Contact forces on a line: energy bounds for AABB and AAABB with masses 1 : 3

Particles on a continuous line, at zero total momentum, have H = Σpᵢ²/2mᵢ − Σgᵢⱼ δ(xᵢ − xⱼ), with ħ = 1, masses m_A = 1 and m_B = 3, and couplings g_AA = −1, g_AB = 1 and g_BB = 0. Like particles are bosons. Bound the bottom E of the spectrum of AABB and AAABB, and test its stability.

Bounds given as decimals are rounded outwards (lower ones down, upper ones up), and decimal values of ε down. Percentages come from the printed numbers.

Pairs. If the kinetic energy is shared out as Σaᵢⱼpᵢⱼ², with pᵢⱼ conjugate to xᵢ − xⱼ, each attractive pair contributes at least −g²/4a. With μ the reduced mass, the naive a = 1/[2μ(N − 1)], for N particles, drops the pairs' overall motion, and Hall and Post's a = (mᵢ + mⱼ)/(2μΣm) does not. Their optimized version also mixes spectators' momenta into each pᵢⱼ (particles are numbered alphabetically). Percentages are gaps to the best upper bound, relative to its size.
For AABB, the attractive pairs AB get a = 2/9 and E ≥ 4 × (−9/8) = −9/2 (218%), or a = 1/3 and E ≥ 4 × (−3/4) = −3 (112%). With p₁₃ = (p₁ − p₃)/2 − (41/176)p₂ − (7/88)p₄, the shares can be a = 0.4650, rounded down, and E ≥ −2.151 (52%).
For AAABB, the attractive pairs AB get a = 1/6 and E ≥ 6 × (−3/2) = −9 (454%), or a = 8/27 and E ≥ 6 × (−27/32) = −81/16 (212%). With p₁₄ = (p₁ − p₄)/2 − (131/498)(p₂ + p₃) − (35/249)p₅, the shares can be a = 0.42919, rounded down, and E ≥ −3.495 (115%).

Orderings. Cut space into the orderings of the particles, and split each contact's g into shares y and y′ for the two orderings that meet there. In one ordering, give the particles numbers u that step up by y from left to right. Completing the squares |∂ᵢΨ + 2mᵢuᵢΨ|², with Σmu shifted to 0, absorbs those shares and leaves the energy ε = −2[Σmu² − (Σmu)²/Σm], so E ≥ min ε. One choice is y = g/2. Another is Barta's, 2mᵢuᵢ = −∂ᵢ ln ψ for ψ = exp(−Σκᵢⱼ|xᵢ − xⱼ|) with κ = μg, and then ε is ψ's local energy. Mirror images are counted together.
For AABB, κ = −1/2 (AA), 3/4 (AB) and 0 (BB).
ordering | ε for y = g/2 | 2mu from ψ | its ε
AABB | −7/16 | −1, −2, 3/2, 3/2 | −13/4
ABAB | −19/4 | −1, 0, −1/2, 3/2 | −1
ABBA | −1 | −1, 0, 0, 1 | −1
BAAB | −1 | −3/2, 1/2, −1/2, 3/2 | −1
Halving is limited by ABAB, where u = (0, 1/2, 1, 3/2) and E ≥ −2[17/2 − 7²/8] = −19/4 (236%). Barta's choice is limited by AABB, and gives E ≥ −13/4 (130%).
For AAABB, κ = −1/2 (AA), 3/4 (AB) and 0 (BB).
ordering | ε for y = g/2 | 2mu from ψ | its ε
AAABB | −1 | −1/2, −3/2, −5/2, 9/4, 9/4 | −97/16
AABAB | −5 | −1/2, −3/2, 3/4, −1, 9/4 | −43/16
AABBA | −1 | −1/2, −3/2, 3/4, 3/4, 1/2 | −25/16
ABAAB | −2 | −1/2, −3/4, 0, −1, 9/4 | −25/16
ABABA | −7 | −1/2, −3/4, 0, 3/4, 1/2 | −7/16
BAAAB | −1 | −9/4, 1, 0, −1, 9/4 | −43/16
Halving is limited by ABABA, where u = (0, 1/2, 1, 3/2, 2) and E ≥ −2[25/2 − 9²/9] = −7 (331%). Barta's choice is limited by AAABB, and gives E ≥ −97/16 (273%).

Best shares. Maximizing min ε, with y + y′ ≥ g at each contact, is a convex problem, whose solution is rounded here. The last column compares its multipliers with the orderings' probabilities in the best one-term trial state, each rounded so that they add up to 1. For AABB:
ordering | y | ε | probability
AABB | −0.5, 0.9, 0 | −1.518 | 0.325 / 0.204
ABAB | 0.43, 0.1, 0.39 | −1.506 | 0.315 / 0.380
ABBA | 0.61, 0, 0.61 | −1.489 | 0.267 / 0.293
BAAB | 0.57, −0.5, 0.57 | −1.479 | 0.093 / 0.123
So E ≥ −1.518, and with six decimals in y, E ≥ −1.503 (6.3%, 0.05 s).
For AAABB:
ordering | y | ε | probability
AAABB | −0.3, −0.5, 0.98, 0 | −1.849 | 0.176 / 0.061
AABAB | −0.5, 0.55, 0.02, 0.47 | −1.876 | 0.178 / 0.133
AABBA | −0.5, 0.78, 0, 0.53 | −1.873 | 0.350 / 0.379
ABAAB | 0.23, 0.45, −0.5, 0.66 | −1.860 | 0.127 / 0.164
ABABA | 0.34, 0.22, 0.22, 0.34 | −1.836 | 0.133 / 0.234
BAAAB | 0.77, −0.5, −0.5, 0.77 | −1.875 | 0.036 / 0.029
So E ≥ −1.876, and with six decimals in y, E ≥ −1.863 (15%, 0.03 s).

Upper bounds. The state exp(−Σ c × gap between neighbours) is continuous if each rate c depends only on the two groups that the gap separates, and an ordering then has weight Π1/c, as does its mirror image.
For AABB, ψ has c = 1 (A|ABB), 3/2 (B|AAB), 3 (AA|BB) and 1 (AB|AB), and the weighted mean of its ε gives E ≤ −38/29. Rates (1.1, 1.7, 2.6, 1.4) give −1.383, and a sum of six such terms gives −1.414 (2.2 s).
For AAABB, ψ has c = 1/2 (A|AABB), 9/4 (B|AAAB), 2 (AA|ABB), 5/4 (AB|AAB) and 9/2 (BB|AAA), and the weighted mean of its ε gives E ≤ −1.430. Rates (0.77, 2.2, 2.1, 1.7, 3.7) give −1.598, and a sum of six such terms gives −1.625 (2.4 s).

Result. The same method bounds the fragments, whose energies are the break-up thresholds. For AABB, −1.503 ≤ E ≤ −1.414. The thresholds obey E(ABB) ≥ −0.903, E(AB) + E(AB) ≥ −0.750, E(AAB) ≥ −0.577 and E(BB) + E(AA) ≥ 0, so AABB is stable by at least 0.51. For AAABB, −1.863 ≤ E ≤ −1.625. The thresholds obey E(AABB) ≥ −1.503, E(AAB) + E(AB) ≥ −0.952, E(ABB) + E(AA) ≥ −0.903 and E(AAAB) ≥ −0.693, and the rest are no lower than the last, so AAABB is stable by at least 0.12.